Branching on symmetry in a 2-RDM bound: 7 electrons in 6 orbitals of the radical cation of thioacetone with its C2–S bond stretched to 2.25 Å

C₃H₆S⁺, the radical cation of thioacetone (SMILES CC(C)=S, with its heavy atoms numbered from the left), with its C2–S bond stretched from 1.63 to 2.25 Å. We keep 7 electrons in 6 localized ROHF/6-31G orbitals of the doublet, and freeze the other 32. Filled in the mean field: 1 = s(S), 2 = σ(C2–S), 3 = p(S). Half filled: 4 = p′(S). Empty: 5 = σ*(C2–S), 6 = p(C2).

H = Σ h_pq E_pq + ½ Σ (pq|rs)(E_pq E_rs − δ_qr E_ps), where E_pq = a_p†a_q + b_p†b_q, and a and b annihilate up and down electrons. Our bounds are for this finite model, defined by these rounded integrals, with h_pq = h_qp, (pq|rs) = (qp|rs) = (rs|pq) and all others zero. All energies are in millihartree.
h11 = −3523, h22 = −2930, h33 = −2967, h44 = −3012, h55 = −2660, h66 = −2026, h12 = −180, h15 = 105, h25 = 315, h36 = 134
(11|11) = 542, (11|22) = 340, (11|33) = 473, (11|44) = 489, (11|55) = 393, (11|66) = 216, (22|22) = 516, (22|33) = 332, (22|44) = 332, (22|55) = 452, (22|66) = 432, (33|33) = 464, (33|44) = 424, (33|55) = 361, (33|66) = 230, (44|44) = 491, (44|55) = 366, (44|66) = 220, (55|55) = 443, (55|66) = 380, (66|66) = 573
(12|12) = 32, (13|13) = 101, (14|14) = 106, (15|15) = 64, (16|16) = 4, (23|23) = 15, (24|24) = 12, (25|25) = 139, (26|26) = 36, (34|34) = 26, (35|35) = 18, (36|36) = 17, (45|45) = 19, (46|46) = 1, (56|56) = 21
(11|12) = −7, (11|15) = 18, (11|25) = −108, (11|36) = −49, (22|12) = 34, (22|15) = −56, (22|25) = 80, (22|36) = 18, (33|12) = 11, (33|15) = −11, (33|25) = −78, (33|36) = −44, (44|12) = 11, (44|15) = −10, (44|25) = −86, (44|36) = −38, (55|12) = 16, (55|15) = −29, (55|25) = 28, (66|12) = 12, (66|15) = −41, (66|25) = 147, (66|36) = 52
(12|15) = −44, (12|25) = −3, (12|36) = 2, (13|16) = −20, (13|23) = 11, (13|26) = 7, (13|35) = −10, (13|56) = 3, (14|24) = 10, (14|45) = −11, (15|25) = −15, (15|36) = −8, (16|23) = −2, (16|26) = −4, (16|35) = 1, (16|56) = −2, (23|26) = 10, (23|35) = −13, (23|56) = 9, (24|45) = −14, (25|36) = 38, (26|35) = 3, (26|56) = 26, (34|46) = −5, (35|56) = −1

We want a narrow window on the energy E of the lowest doublet. Does symmetry help more than further positivity conditions? The variational 2-RDM (two-electron reduced density matrix) lower bound, or bootstrap, is a semidefinite program. Its unknowns are the one- and two-body moments (expectation values), and it minimizes ⟨H⟩ under conditions that the true state meets. The moments that it finds, the minimizer, need not be those of any state. They can be taken real, and averaged over spin rotations and the changes of orbitals' signs that leave H unchanged. For an open shell, averaging over rotations makes the program smaller but the bound weaker. We start with the sum rules ⟨N⟩ = 7, ⟨E_pq N⟩ = 7⟨E_pq⟩ and ⟨S²⟩ = ¾, and with ⟨O†O⟩ ≥ 0 for every O that removes two electrons (the P condition), adds two (Q) or moves one (G). Our plan from the start is to branch on a symmetry. In the first step we compare that with some cheap conditions, and then we set a target for the gap. At each later step we try further conditions, going on to larger ones, up to a limit, if none gains much. We shortlist them by their results, and from that list keep the cheapest that meets the target, or else the cheapest that gains at least three quarters as much as the best.

For orbital 1, say, α1 = a1†a1, β1 = b1†b1, α1′ = 1 − α1, n1 = E11, m1 = 2 − n1, S1 is its spin, and z1 and s1 project on zero and single occupation. A configuration lists the number of electrons in each orbital. The upper bound comes from a trial state, here the lowest doublet eigenvector, at −13742.058. Its main configurations, with their weights rounded down, are 222100 91.7%, 202120 2.6%, 221101 2.0%, 211111 2.0%, 212110 0.59%, 112120 0.27%. Numbers are computed in floating point unless they are called proved. Proved bounds are rounded outwards. Unproved energies and gains can be off by 1 in their last digit, as we round them so that they add up. Working uses the printed numbers, an expectation value given without working uses the unrounded moments, and a 0 may be a small number rounded.

Step 1. P, Q and G give −13749.312, which leaves a gap of 7.254. We show a few of the moments, rounded, in units of 10⁻⁴. We mostly pick ones that differ a lot from the trial state's, or that a test below depends on.
moment | meaning | trial state | minimizer
m3 | holes in p(S) | 452 | 855
m2n5 | holes in σ(C2–S) times electrons in σ*(C2–S) | 1395 | 1753
m2n6 | holes in σ(C2–S) times electrons in p(C2) | 267 | 501
S4·S5 | spin correlation of p′(S) and σ*(C2–S) | 20 | 150
S4·S6 | spin correlation of p′(S) and p(C2) | −120 | −324
E52 | an electron from σ(C2–S) to σ*(C2–S) | −757 | −787
E52E63 | electrons from σ(C2–S) to σ*(C2–S) and from p(S) to p(C2) | −2573 | −3236
Against the trial state, the minimizer changes the terms of H that move no electrons by +11.36. Among the others, it saves most on moving an electron from σ(C2–S) to σ*(C2–S) (−8.29), then two electrons from σ(C2–S) and p(S) to σ*(C2–S) and p(C2) (−4.95), then a pair from σ(C2–S) to σ*(C2–S) (−3.22).

To find the numbered tests, we scan thousands of simple inequalities at the minimizer, and pick a few that it breaks, favouring short ones with a large estimated gain. For contrast, we sometimes add one that it meets.

(1) X = α5 + α6 − α2′ takes integer values, so X(X − 1) ≥ 0.
⟨½X(X − 1)⟩ = ⟨α2′ − α2′α5 − α2′α6 + α5α6⟩ = 505 − 499 − 104 + 55 = −43, which is impossible. The trial state gives 17.4.

Erdahl's T1 condition is ⟨O†O + OO†⟩ ≥ 0 for any sum O of products of three annihilators. The three-body terms cancel. T2 is like T1, but for products of a creator followed by two annihilators. Braces limit O to some orbitals. Three sets in braces give the orbitals for each of O's three factors. Doublet or quartet limits O to that spin.
A condition's cost is its number of Lagrange multipliers: one for an equation or inequality, and r(r + 1)/2 for each spin block with r rows, which makes 2034 for P, Q and G. Its least eigenvalue is that of its matrix at the current minimizer, in the moments' units, with a row for each distinct product of operators. Its gain is the rise in the bound when we add it and solve again.
To search for good orbitals for a type of condition, we estimate the gains of many choices, solve with up to three of the most promising, and list the best. Other candidates may just take the orbitals of a numbered test. In all we solve with 7 conditions, and list 5.
condition | cost | least eigenvalue | gain
(1) for every choice of orbitals | 20 | – | 0.561
quartet T2 on {2,4,5} | 45 | −57 | 0.621
T2 on {2,5}†{4}{2,5} | 46 | −261 | 1.648
doublet T1 on {2,5}{2,5}{3,4,6} | 78 | −223 | 1.942
quartet T1 | 210 | −49 | 0.809

Now consider symmetry. Every term of H changes the number of electrons in {4}, {3,6} or {1,2,5} by an even amount, so an eigenstate can be taken to have a definite parity there, which is that of the number of singly occupied orbitals.
{4} is odd in the trial state, which requires −1 + s4 = 0. The minimizer has ⟨−1 + s4⟩ = −10000 + 9850 = −150, which shows that it mixes in the other parity.
{3,6} is even in the trial state, which requires −s3 + s6 = 0. The minimizer has ⟨−s3 + s6⟩ = −775 + 591 = −184, which shows that it mixes in the other parity.
{1,2,5} is even in the trial state, which requires four inequalities. The minimizer does worst on s1 + s2 − s5 ≥ 0, with ⟨s1 + s2 − s5⟩ = 32 + 285 − 296 = 21, which passes this test.

We can ask that a few orbitals have a positive reduced density matrix, with only the electron numbers and spins that the other orbitals can complete. Its higher moments are new unknowns, shared with any other condition on those orbitals.
We can add the density matrix of such a set with both parities, or branch: solve once with only its even states and once with only its odd ones, and take the lower of the two bounds.
orbitals | both parities | even | odd | gain
{4} | −13749.312 | −13729.798 | −13748.246 | 1.066
{3,6} | −13749.240 | −13748.996 | −13730.138 | 0.316
{1,2,5} | −13749.100 | −13748.902 | −13603.339 | 0.410
As planned, we branch. Going by the table, we pick {4}, which gains less than the best of the conditions above, even though we put a low cap on their cost. Adding all of T1 instead would gain 4.226 at a cost of 2695. The even branch is already above the trial state, so only the odd one needs more work, and its gap is 6.188. We set a target of 0.7. From now on, a density matrix keeps only the states that can occur in that branch.

Step 2.
moment | meaning | trial state | minimizer
S1·S4 | spin correlation of s(S) and p′(S) | 2 | 16
S4·S5 | spin correlation of p′(S) and σ*(C2–S) | 20 | 136
S4·S6 | spin correlation of p′(S) and p(C2) | −120 | −328
E52 | an electron from σ(C2–S) to σ*(C2–S) | −757 | −787
E42E54 | electrons from σ(C2–S) to p′(S) and from p′(S) to σ*(C2–S) | 1308 | 2365

The negative eigenvalues of the whole T1 matrix, over spin orbitals, add up to −1796 in those units, with most weight on products of the orbitals 245 (26%), 345 (10%), 246 (9%) and 256 (8%). Those of T2 add up to −8255, led by 2†25 (6%), 5†25 (6%), 4†25 (6%) and 5†45 (5%).

(2) W = 3 S2·S5 − 5 S4·S5 vanishes unless σ*(C2–S) has an unpaired electron. If only orbital 2 has one too, W ≥ −9/4, and if only 4 has, W ≥ −5/4. If both have, W is −½ in the quartet and −3 or 4 in the doublets. So W ≥ −3 s5.
⟨3 s5 + 3 S2·S5 − 5 S4·S5⟩ = 3(297) + 3(−199) − 5(136) = −386, which is impossible. The trial state gives 292. Mixing in 386/678 ≈ 57% of the trial state would repair it, so alone it can close at most that much of the gap.

(3) This tests the amplitude for moving an electron from σ(C2–S) to σ*(C2–S) with the T1 operators u = a2b4a5, v = a2b2a4 and w = a4a5b5, writing (u,v) for ⟨u†v + vu†⟩.
(u,u) = ⟨α2β4α5 + α2′β4′α5′⟩ = ⟨α2′ − α2′β4 − α2′α5 + β4α5⟩ = 510 − 238 − 501 + 221 = −8, which is already impossible
(v,v) = ⟨α2β2α4 + α2′β2′α4′⟩ = ⟨α4 + α2′β2′ − α2′α4 − β2′α4⟩ = 5000 + 360 − 271 − 238 = 4851
(w,w) = ⟨α4α5β5 + α4′α5′β5′⟩ = ⟨1 − α4 − α5 − β5 + α4α5 + α4β5 + α5β5⟩ = 10000 − 5000 − 533 − 533 + 312 + 221 + 385 = 4852
(u,v) = ⟨a5†b4†b2a4⟩ = 657
(u,w) = ⟨−a4†b5†b4a2⟩ = −657
(v,w) = ⟨a5†b5†b2a2⟩ = −1660
For O = 10u − v + w, (O,O) = 100(−8) + 4851 + 4852 − 20(657) + 20(−657) − 2(−1660) = −14057, which is impossible. The trial state gives 6585.

(4) The spin of p′(S) can couple to s(S) only while that holds one electron, and S1·S4 is −¾ in a singlet and ¼ in a triplet. So S1·S4 ≤ ¼ s1.
⟨¼ s1 − S1·S4⟩ = ¼(35) − 16 = −7.25, which is impossible. The trial state gives 7.7.

A triangle inequality says that the probabilities of an occupation pattern on three spin orbitals and of its opposite have a nonnegative sum. A density matrix has a row for each allowed state. Higher moments are chosen to make the least eigenvalue as large as possible, even where kept conditions share them.
We solve with 16 conditions, and list 11.
condition | cost | least eigenvalue | gain
(2) alone | 1 | – | 0.155
density matrix of {4,5} | 4 | −62 | 0.153
density matrix of {2,4,5} | 25 | −50 | 2.006
(4) for every choice of orbitals | 30 | – | 0.282
T1 on {2,4,5} | 37 | −229 | 1.256
T2 on {2,5}†{4}{2,5} | 46 | −295 | 1.897
quartet T2 on {1,2,3,5}†{2,6}{5,6} | 78 | −69 | 0.851
doublet T1 on {2,5}{2,5}{3,4,6} | 78 | −229 | 1.732
(2) for every choice of orbitals | 120 | – | 0.281
quartet T1 | 210 | −18 | 0.187
all triangle inequalities | 440 | −13 | 0.083
We keep the density matrix of {2,4,5}, and the gap falls to 4.182.

Step 3.
moment | meaning | trial state | minimizer
m3 | holes in p(S) | 452 | 683
n6 | electrons in p(C2) | 471 | 690
m3n6 | holes in p(S) times electrons in p(C2) | 462 | 733
S3·S4 | spin correlation of p(S) and p′(S) | 80 | 165
E52 | an electron from σ(C2–S) to σ*(C2–S) | −757 | −792

The negative eigenvalues of T1 add up to −654, led by 346 (20%), 256 (9%), 355 (8%) and 226 (8%). Those of T2 add up to −3174, led by 5†26 (8%), 2†35 (7%), 2†25 (6%) and 3†25 (5%).

(5) Let F be the part of H on s(S) and p′(S), with the mean field of electrons outside (2 in orbital 2, 2 in orbital 3), which makes h11 = −2030, h44 = −1538 and h14 = 0.
Diagonalizing it for each number of electrons and spin that can occur there, and rounding down to eighths, shows that F is at least: (0, 0) 0, (1, ½) −2030, (2, 0) −3530, (2, 1) −3185, (3, ½) −4184, (4, 0) −4359.
With X = n1 + n4 − 3 and T = S1 + S4, it follows that F ≥ L = −4351.25 − 364 X + 356 X² + 223 T². This is a subsystem constraint.
As plain numbers, the minimizer has ⟨F⟩ = −4174.89, ⟨X⟩ = −0.008, ⟨X²⟩ = 0.0118 and ⟨T²⟩ = 0.7562, so ⟨F − L⟩ = −4174.89 + 4351.25 + 364(−0.008) − 356(0.0118) − 223(0.7562) ≈ 0.61, so it holds. The trial state gives 1.28.

(6) This tests the amplitude for moving an electron from p(S) to p(C2) with the T1 operators u = a3b4a6, v = b3a4a6, w = a3b3a4 and x = a4a6b6.
(u,u) = ⟨α3β4α6 + α3′β4′α6′⟩ = ⟨α3′ − α3′β4 − α3′α6 + β4α6⟩ = 52
(v,v) = ⟨β3α4α6 + β3′α4′α6′⟩ = ⟨β3′ − β3′α4 − β3′α6 + α4α6⟩ = 157
(w,w) = ⟨α3β3α4 + α3′β3′α4′⟩ = ⟨α4 + α3′β3′ − α3′α4 − β3′α4⟩ = 4684
(x,x) = ⟨α4α6β6 + α4′α6′β6′⟩ = ⟨1 − α4 − α6 − β6 + α4α6 + α4β6 + α6β6⟩ = 4695
(u,v) = ⟨−a3†b4†b3a4⟩ = 110
(u,w) = ⟨a6†b4†b3a4⟩ = 454
(u,x) = ⟨−a4†b6†b4a3⟩ = −454
(v,w) = ⟨−a6†a3β3′ + a6†a3α4⟩ = 345
(v,x) = ⟨−b6†b3 + b6†b3α4 + b6†b3α6⟩ = −352
(w,x) = ⟨a6†b6†b3a3⟩ = −322
For O = 17u − 5v − w + x, (O,O) = 289(52) + 25(157) + 4684 + 4695 − 170(110) − 34(454) + 34(−454) + 10(345) − 10(−352) − 2(−322) = −13626, which is impossible. The trial state gives 6826.

We solve with 20 conditions, and list 10.
condition | cost | least eigenvalue | gain
density matrix of {1,4} | 4 | −5.0 | 0.020
T1 on {4}{3,6}{3,6} | 11 | −62 | 0.386
T1 on {3,4,6} | 37 | −62 | 0.386
T2 on {2,5}†{4}{2,5} | 46 | 0.78 | 0.000
quartet T2 on {1,2,3,5}†{2,6}{5,6} | 78 | −35 | 0.206
quartet T1 | 210 | −5.5 | 0.018
T1 on {2,3,5,6} | 220 | −54 | 0.922
density matrices of {2,3,6}, {2,5,6} and {3,4,6} | 221 | −13 | 1.699
T2 on {1,2,5}†{2,5}{3,6} | 378 | −52 | 0.416
T1 on {2,3,5}{2,3,5,6}{3,4,5,6} | 685 | −54 | 1.139
The last addition has cut the gain of T2 on {2,5}†{4}{2,5} from 1.897 to 0.000. We keep the density matrices of {2,3,6}, {2,5,6} and {3,4,6}, and the gap falls to 2.483.

Step 4.
moment | meaning | trial state | minimizer
n6 | electrons in p(C2) | 471 | 622
z1 | s(S) empty | 16 | 22
S1·S4 | spin correlation of s(S) and p′(S) | 2 | 18
S4·S6 | spin correlation of p′(S) and p(C2) | −120 | −190
E52 | an electron from σ(C2–S) to σ*(C2–S) | −757 | −802
Against the trial state, the minimizer changes the terms of H that move no electrons by +7.40. Among the others, it saves most on moving an electron from σ(C2–S) to σ*(C2–S) (−3.73), then two electrons from σ(C2–S) and p(S) to σ*(C2–S) and p(C2) (−3.08), then an electron from p(S) to p(C2) (−1.17).

The negative eigenvalues of T1 add up to −196, led by 255 (13%), 236 (11%), 245 (10%) and 256 (9%). Those of T2 add up to −946, led by 5†36 (5%), 5†26 (5%), 3†25 (5%) and 2†25 (5%).

(7) While p(C2) holds one electron, the other orbitals have spin 0 or 1, to make ½ in all. Then S6·S = ½(S² + S6² − (S − S6)²) is ¾ or −¼. So S6·S ≥ −¼ s6.
⟨S6·S⟩ = ⟨¾ s6 + S1·S6 + S2·S6 + S3·S6 + S4·S6 + S5·S6⟩ = ¾(552) + 4 + 62 + (−331) + (−190) + (−83) = −124
⟨¼ s6 + S6·S⟩ = ¼(552) + (−124) = 14, so it holds. The trial state gives 25.5.

(8) W = S1·S2 − 3 S1·S4 vanishes unless s(S) has an unpaired electron. If only orbital 2 has one too, W ≥ −¾, and if only 4 has, W ≥ −¾. If both have, W is −½ in the quartet and ½ ± ½√13 in the doublets. So, rounding down, W ≥ −(11/8) s1.
⟨(11/8) s1 + S1·S2 − 3 S1·S4⟩ = (11/8)(40) + (−24) − 3(18) = −23, which is impossible. The trial state gives 25.6.

We solve with 12 conditions, and list 8.
condition | cost | least eigenvalue | gain
density matrix of {1,2,4} | 25 | −2.0 | 0.086
T1 on {1,2,3} | 37 | 9101 | 0.000
quartet T2 on {1,2,5}†{1,4,5}{2,4,5} | 171 | −5.9 | 0.022
quartet T1 | 210 | 2.2 | 0.000
T2 on {1,2,5}†{4}{1,2,5} | 216 | −25 | 0.324
all triangle inequalities | 440 | 0 | 0.000
density matrix of {2,3,5,6} | 626 | −1.6 | 1.166
T1 on {2,3,5}{2,3,5,6}{3,4,5,6} | 685 | −15 | 0.107
We keep the density matrix of {2,3,5,6}, and the gap falls to 1.317.

Step 5.
moment | meaning | trial state | minimizer
n6 | electrons in p(C2) | 471 | 537
S3·S6 | spin correlation of p(S) and p(C2) | −263 | −299
S4·S6 | spin correlation of p′(S) and p(C2) | −120 | −153
E52 | an electron from σ(C2–S) to σ*(C2–S) | −757 | −788
E52E63 | electrons from σ(C2–S) to σ*(C2–S) and from p(S) to p(C2) | −2573 | −2687

The negative eigenvalues of T1 add up to −66, led by 245 (32%), 346 (11%), 255 (11%) and 256 (9%). Those of T2 add up to −366, led by 1†14 (11%), 2†24 (7%), 5†45 (7%) and 4†25 (6%).

We solve with 10 conditions, and list 6.
condition | cost | least eigenvalue | gain
T1 on {1,2,3} | 37 | 9162 | 0.000
T2 on {1,2,5}†{4}{1,2} | 99 | −12 | 0.137
quartet T2 on {1,2,5}†{1,4,5}{2,4,5} | 171 | −4.6 | 0.015
density matrix of {1,2,4,5} | 190 | −1.3 | 0.557
T2 on {1,2,5}†{4}{1,2,5} | 216 | −25 | 0.311
all triangle inequalities | 440 | 0 | 0.000
We keep the density matrix of {1,2,4,5}, and the gap falls to 0.760.

Step 6.
moment | meaning | trial state | minimizer
m3 | holes in p(S) | 452 | 514
n6 | electrons in p(C2) | 471 | 533
S3·S6 | spin correlation of p(S) and p(C2) | −263 | −293
E52 | an electron from σ(C2–S) to σ*(C2–S) | −757 | −795
E52E63 | electrons from σ(C2–S) to σ*(C2–S) and from p(S) to p(C2) | −2573 | −2670

The negative eigenvalues of T1 add up to −15, led by 256 (26%), 156 (16%), 355 (15%) and 126 (9%). Those of T2 add up to −88, led by 2†35 (7%), 1†16 (6%), 5†26 (6%) and 1†13 (5%).

We solve with 8 conditions, and list 5.
condition | cost | least eigenvalue | gain
quartet T1 | 210 | 2.6 | 0.000
T1 on {1,2,3,4} | 220 | 0 | 0.000
T2 on {1,2}†{3,6}{1,2,5} | 378 | −1.7 | 0.007
all triangle inequalities | 440 | 0 | 0.000
density matrix of {1,2,5,6} | 626 | −0.10 | 0.250
We keep the density matrix of {1,2,5,6}, and the gap falls to 0.510.

T2′ extends T2 by letting each of its two squares add its own single annihilators, on any of the same orbitals, to O.
That meets the target. Without branching, the same additions and the density matrix of {4} with both parities would leave 0.624. For comparison, the odd branch would leave 2.633 with all of T1 at a cost of 2695, or 0.609 with all of T2′ at a cost of 30201.

For the member of the multiplet with Sz = S, which S₊ annihilates, instead of the average over rotations, P, Q and G alone would cost 5772 and leave an energy gap of 3.282.

For the conditions that we kept, the Lagrange multipliers write H as a constant plus terms with nonnegative expectation values (a sum-of-squares certificate, too long to print). Rounding them and the trial state, checking in exact arithmetic and rounding the result outwards proves that the even branch is at least −13729.798, and that −13742.569 ≤ E ≤ −13742.058.
Evaluating the certificate in the trial state shows where the remaining gap is, rounded so as to add up: 0.008 in P, 0.031 in Q, 0.318 in G, 0.033 in the density matrices of {2,3,6}, {2,5,6} and {3,4,6}, 0.064 in the density matrix of {2,3,5,6}, 0.042 in the density matrix of {1,2,4,5} and 0.014 in the density matrix of {1,2,5,6}. The other conditions have under 0.001 each.